Mean-field theory and entanglement in the XY model in a field on an open chain of five sites

Each site has a spin ½ with Pauli matrices X, Y, Z, and a string is a product of these. Is the lowest energy of a product of single-site states also a lower bound on the lowest eigenvalue E₀?
  H = −3X₁X₂ − 3X₂X₃ − 3X₃X₄ − 3X₄X₅ + 3Y₁Y₂ + 3Y₂Y₃ + 3Y₃Y₄ + 3Y₄Y₅ − 5X₁ − 5X₂ − 5X₃ − 5X₄ − 5X₅

Bounds are rounded outwards (lower ones down, upper ones up). Percentages come from the rounded numbers as printed.

Such a product, with Bloch vectors (xᵢ, yᵢ, zᵢ), has the energy E = −3x₁x₂ − 3x₂x₃ − 3x₃x₄ − 3x₄x₅ + 3y₁y₂ + 3y₂y₃ + 3y₃y₄ + 3y₄y₅ − 5x₁ − 5x₂ − 5x₃ − 5x₄ − 5x₅. Each vector has length at most 1, so with one Lagrange multiplier for each site,
  L = 8(x₁² + y₁²) + 11(x₂² + y₂²) + 11(x₃² + y₃²) + 11(x₄² + y₄²) + 8(x₅² + y₅²) ≤ 49,
and completing the squares gives
  2E + L + 25 = (1/8)(8y₁ + 3y₂)² + (1/8)(3y₄ + 8y₅)² + (1/632)(79y₂ + 24y₃)² + (1/632)(24y₃ + 79y₄)² + (725/79)y₃² + (1/8)(8x₁ − 3x₂ − 5)² + (1/8)(−3x₄ + 8x₅ − 5)² + (1/632)(79x₂ − 24x₃ − 55)² + (1/632)(−24x₃ + 79x₄ − 55)² + (725/79)(x₃ − 1)².
So every product of single-site states, and every mixture of them, has E ≥ −(49 + 25)/2 = −37.

Now allow entanglement, and take these blocks side by side (unnormalized, with Z = 1 on ↑):
  6|↑↑↑⟩ + 5|↑↑↓⟩ + 4|↑↓↑⟩ + 5|↑↓↓⟩ + 5|↓↑↑⟩ + 4|↓↑↓⟩ + 5|↓↓↑⟩ + 6|↓↓↓⟩ on sites 1, 2 and 3, with ⟨X₁⟩ = ⟨X₃⟩ = ⟨X₁X₂⟩ = ⟨X₂X₃⟩ = 50/51, ⟨X₂⟩ = 49/51, ⟨Y₃⟩ = 0, ⟨Y₁Y₂⟩ = ⟨Y₂Y₃⟩ = −10/51
  5|↑↑⟩ + 4|↑↓⟩ + 4|↓↑⟩ + 5|↓↓⟩ on sites 4 and 5, with ⟨X₄⟩ = ⟨X₅⟩ = 40/41, ⟨Y₄⟩ = 0, ⟨X₄X₅⟩ = 1, ⟨Y₄Y₅⟩ = −9/41
A term's mean is the product of its parts' means in the blocks. This gives ⟨H⟩ = −3·(50/51) − 3·(50/51) − 3·(50/51)·(40/41) − 3 + 3·(−10/51) + 3·(−10/51) + 3·(−9/41) − 5·(50/51) − 5·(49/51) − 5·(50/51) − 5·(40/41) − 5·(40/41) ≤ −37.9507. That is 2.6% deeper than the bound on products. So mean-field theory gives no lower bound, and every ground state is entangled.

On any set of mutually anticommuting strings P, Σ⟨P⟩² ≤ 1, because the operator Σ⟨P⟩P has the mean Σ⟨P⟩² and squares to that same number. These inequalities can be added with weights. The weighted sets
  5 × {Y₁Y₂, X₁}
  4 × {Y₁Y₂, X₂}
  3 × {X₁X₂, Y₂Y₃}
  1 × {Y₂Y₃, X₂}
  5 × {Y₂Y₃, X₃}
  1 × {X₃X₄, Y₂Y₃}
  3 × {X₂X₃, Y₃Y₄}
  3 × {Y₃Y₄, X₄}
  3 × {X₄X₅, Y₃Y₄}
  2 × {X₃X₄, Y₄Y₅}
  2 × {Y₄Y₅, X₄}
  5 × {Y₄Y₅, X₅}
add up to 3⟨X₁X₂⟩² + 3⟨X₂X₃⟩² + 3⟨X₃X₄⟩² + 3⟨X₄X₅⟩² + 9⟨Y₁Y₂⟩² + 10⟨Y₂Y₃⟩² + 9⟨Y₃Y₄⟩² + 9⟨Y₄Y₅⟩² + 5⟨X₁⟩² + 5⟨X₂⟩² + 5⟨X₃⟩² + 5⟨X₄⟩² + 5⟨X₅⟩² ≤ 37. By Cauchy–Schwarz, with each squared coupling divided by its coefficient in that sum,
  ⟨H⟩² ≤ 37·(9/3 + 9/3 + 9/3 + 9/3 + 9/9 + 9/10 + 9/9 + 9/9 + 25/5 + 25/5 + 25/5 + 25/5 + 25/5) = 15133/10,
so all states have ⟨H⟩ ≥ −38.9012.

Hence −38.9012 ≤ E₀ ≤ −37.9507, a gap of 2.5% of the trial energy's depth below the spectrum's mean (at 0). Numerically (uncertified) E₀ ≈ −38.2536, so the lower bound has 68% of the slack.